Contact forces on a line: energy bounds for ABCD with masses 2 : 1 : 6 : 1

Particles on a continuous line, at zero total momentum, have H = Σpᵢ²/2mᵢ − Σgᵢⱼ δ(xᵢ − xⱼ), with ħ = 1, masses m_A = 2, m_B = 1, m_C = 6 and m_D = 1, and couplings g_AB = 1, g_AC = 0, g_AD = 2, g_BC = 3, g_BD = 1 and g_CD = −1. Bound the bottom E of the spectrum of ABCD, and test its stability.

Bounds given as decimals are rounded outwards (lower ones down, upper ones up), and decimal values of ε down. Percentages come from the printed numbers.

Pairs. If the kinetic energy is shared out as Σaᵢⱼpᵢⱼ², with pᵢⱼ conjugate to xᵢ − xⱼ, each attractive pair contributes at least −g²/4a. With μ the reduced mass, the naive a = 1/(6μ) drops the pairs' overall motion, and Hall and Post's a = (mᵢ + mⱼ)/(2μΣm) does not. Their optimized version also mixes spectators' momenta into each pᵢⱼ (particles are numbered alphabetically). Percentages are gaps to the best upper bound, relative to its size.
The attractive pairs AB, AD, BC and BD get a = (1/4, 1/4, 7/36, 1/3) and E ≥ −1 − 4 − 81/7 − 3/4 = −485/28 (194%), or a = (9/40, 9/40, 49/120, 1/5) and E ≥ −10/9 − 40/9 − 270/49 − 5/4 ≥ −12.316 (109%). With p₁₂ = (p₁ − p₂)/2 − (1/4)p₃ + (49/356)p₄, p₁₄ = (p₁ − p₄)/2 + (17/120)p₂ + (13/90)p₃, p₂₃ = (p₂ − p₃)/2 − (13/63)p₁ − (25/126)p₄ and p₂₄ = (p₂ − p₄)/2 + (1/229)p₁ + (141/458)p₃, the shares can be a = (0.30792, 0.62004, 0.55113, 0.34995), rounded down, and E ≥ −7.222 (23%).

Orderings. Cut space into the orderings of the particles, and split each contact's g into shares y and y′ for the two orderings that meet there. In one ordering, give the particles numbers u that step up by y from left to right. Completing the squares |∂ᵢΨ + 2mᵢuᵢΨ|², with Σmu shifted to 0, absorbs those shares and leaves the energy ε = −2[Σmu² − (Σmu)²/Σm], so E ≥ min ε. One choice is y = g/2. Another is Barta's, 2mᵢuᵢ = −∂ᵢ ln ψ for ψ = exp(−Σκᵢⱼ|xᵢ − xⱼ|) with κ = μg, and then ε is ψ's local energy. Mirror images are counted together.
Here κ = 2/3 (AB), 0 (AC), 4/3 (AD), 18/7 (BC), 1/2 (BD) and −6/7 (CD).
ordering | ε for y = g/2 | 2mu from ψ | its ε
ABCD | −69/5 | −2, −101/42, 24/7, 41/42 | −5.348
ABDC | −29/20 | −2, −101/42, 113/42, 12/7 | −7.756
ACBD | −201/20 | −2, −12/7, 115/42, 41/42 | −5.470
ACDB | −9/20 | −2, −12/7, −1/42, 157/42 | −8.232
ADBC | −609/20 | −2, 71/42, −59/42, 12/7 | −3.661
ADCB | −29/5 | −2, 71/42, −24/7, 157/42 | −10.396
BACD | −4/5 | −157/42, −2/3, 24/7, 41/42 | −8.554
BADC | −61/20 | −157/42, −2/3, 113/42, 12/7 | −10.963
BCAD | −129/20 | −157/42, 24/7, −2/3, 41/42 | −8.554
BDAC | −21/4 | −157/42, 1/42, 2, 12/7 | −8.232
CABD | −41/20 | −12/7, −2, 115/42, 41/42 | −5.470
CBAD | −481/20 | −12/7, 59/42, −2/3, 41/42 | −1.820
Halving is limited by ADBC, where u = (0, 1, 3/2, 3) and E ≥ −2[229/4 − (41/2)²/10] = −609/20 (417%). Barta's choice is limited by BADC, and gives E ≥ −10.963 (86%).

Best shares. Maximizing min ε, with y + y′ ≥ g at each contact, is a convex problem, whose solution is rounded here. The last column compares its multipliers with the orderings' probabilities in the best one-term trial state, each rounded so that they add up to 1.
ordering | y | ε | probability
ABCD | −0.51, 1.47, 0.3 | −6.279 | 0.054 / 0.070
ABDC | −0.25, 2.16, −1.3 | −6.226 | 0.069 / 0.034
ACBD | 0.43, 1.53, −0.77 | −6.168 | 0.066 / 0.081
ACDB | 0.48, −0.14, 1.77 | −6.219 | 0.026 / 0.038
ADBC | 0.94, −1.16, 1.38 | −6.215 | 0.094 / 0.123
ADCB | 1.11, −0.86, 1.62 | −6.194 | 0.154 / 0.119
BACD | 1.51, 0.34, 0.12 | −6.175 | 0.043 / 0.051
BADC | 1.25, 1.23, −1.12 | −6.215 | 0.056 / 0.024
BCAD | 1.7, −0.34, 0.89 | −6.178 | 0.187 / 0.183
BDAC | 1.34, 0.77, −0.48 | −6.220 | 0.047 / 0.028
CABD | −0.43, 1.81, −0.34 | −6.225 | 0.081 / 0.060
CBAD | 1.3, −0.81, 1.06 | −6.212 | 0.123 / 0.189
So E ≥ −6.279, and with six decimals in y, E ≥ −6.205 (5.4%, 0.1 s).

Upper bounds. The state exp(−Σ c × gap between neighbours) is continuous if each rate c depends only on the two groups that the gap separates, and an ordering then has weight Π1/c, as does its mirror image.
Barta's ψ has c = 2 (A|BCD), 157/42 (B|ACD), 12/7 (C|ABD), 41/42 (D|ABC), 185/42 (AB|CD), 26/7 (AC|BD) and 13/42 (AD|BC), and the weighted mean of its unrounded ε gives E ≤ −4.818. Rates (2.3, 3.2, 3.1, 1.5, 4.7, 4.1, 1.3) give −5.755, and a sum of six such terms gives −5.886 (9.9 s).

Result. The same method bounds the fragments, whose energies are the break-up thresholds. For the whole cluster, −6.205 ≤ E ≤ −5.886. The thresholds obey E(BC) + E(AD) ≥ −5.191, E(ABC) ≥ −4.521, E(BCD) ≥ −3.941 and E(ABD) ≥ −2.371, and the rest are no lower than the last, so ABCD is stable by at least 0.69.